A relativistic kinetic energy with a quartic potential on the line

(a) A particle on the line has H = √(p² + M²) + V with M = 0 and V = x⁴/2 + x²/4 + 2|x| (ħ = c = 1). Enclose its lowest energy E₀.
(b) As in (a), with M = 1.
(c) As in (a), with M = 2.

Bounds are rounded outwards (lower ones down, upper ones up). Gaps and percentages come from the rounded numbers as printed.

(a) As e^(−t|p|) preserves positivity, Barta's |p| ≥ (|p|φ)/φ holds for φ > 0. On the Poisson kernel b(b² + x²)^(−1), |p| acts as −∂/∂b. Take x > 0, since all terms are even.

φ = (4/9 + x²)^(−1) gives |p| ≥ (2/3 − 3x²/2)/(4/9 + x²). With U = V + (2/3 − 3x²/2)/(4/9 + x²),
  (9x² + 4)(U − 3/2) = 9x⁶/2 + 17x⁴/4 + 18x³ − 26x² + 8x = x²(x − 1/2)²(9x²/2 + 9x/2 + 61/8) + (49/2)x(x − 893/1568)² + 5367x/100352 ≥ 0
so E₀ ≥ 3/2 = 1.5.

Upper bound. The state ψ = e^(−a²x²/2) has ⟨H⟩ = a/√π + 3/(8a⁴) + 1/(8a²) + 2/(√π·a). That is least near a = 1.68, and a = 5/3 gives E₀ ≤ 5/(3√π) + 243/5000 + 9/200 + 6/(5√π) < 1.711.

So 1.500 ≤ E₀ ≤ 1.711, a gap of 12% of the height above M + min V (1.70). Numerically (uncertified) E₀ ≈ 1.6976. On the same scale the lower bound misses it by 12%, and the upper by 0.79%.

(b) By Cauchy–Schwarz, √(p² + M²) ≥ k|p| + M√(1 − k²) for 0 ≤ k ≤ 1.

φ = (64/225 + x²)^(−1) gives |p| ≥ (8/15 − 15x²/8)/(64/225 + x²). With k = 3/5 and U = V + (3/5)((8/15 − 15x²/8)/(64/225 + x²)),
  (225x² + 64)(U − 9/8) = 225x⁶/2 + 353x⁴/4 + 450x³ − 1961x²/4 + 128x = x(x − 1/2)²(225x³/2 + 100x² + 87x + 512) + 25x⁵/2 + 585x⁴/8 ≥ 0
so E₀ ≥ 9/8 + 4/5 = 77/40 > 1.92.

Upper bound. The state ψ = e^(−a²x²/2) has ⟨H⟩ ≤ √(a²/2 + 1) + 3/(8a⁴) + 1/(8a²) + 2/(√π·a), by concavity of the root. That is least near a = 1.70, and a = 5/3 gives E₀ ≤ √86/6 + 243/5000 + 9/200 + 6/(5√π) < 2.32.

So 1.92 ≤ E₀ ≤ 2.32, a gap of 33% of the height above M + min V (1.21). Numerically (uncertified) E₀ ≈ 2.208. On the same scale the lower bound misses it by 24%, and the upper by 9.3%.

(c) φ = (49/256 + x²)^(−1) gives |p| ≥ (7/16 − 16x²/7)/(49/256 + x²). With k = 5/13 and U = V + (5/13)((7/16 − 16x²/7)/(49/256 + x²)),
  (256x² + 49)(U − 80/91) = 128x⁶ + 177x⁴/2 + 512x³ − 159381x²/364 + 98x = x(x − 1/2)²(128x³ + 128x² + 369x/2 + 305/2) + 512x(x − 1/3)² + 21509x²/2184 + 215x/72 ≥ 0
so E₀ ≥ 80/91 + 24/13 = 248/91 > 2.72.

Upper bound. The state ψ = e^(−a²x²/2) has ⟨H⟩ ≤ √(a²/2 + 4) + 3/(8a⁴) + 1/(8a²) + 2/(√π·a), by concavity of the root. That is least near a = 1.92, and a = 2 gives E₀ ≤ √6 + 3/128 + 1/32 + 1/√π < 3.07.

So 2.72 ≤ E₀ ≤ 3.07, a gap of 35% of the height above M + min V (1.01). Numerically (uncertified) E₀ ≈ 3.013. On the same scale the lower bound misses it by 29%, and the upper by 5.6%.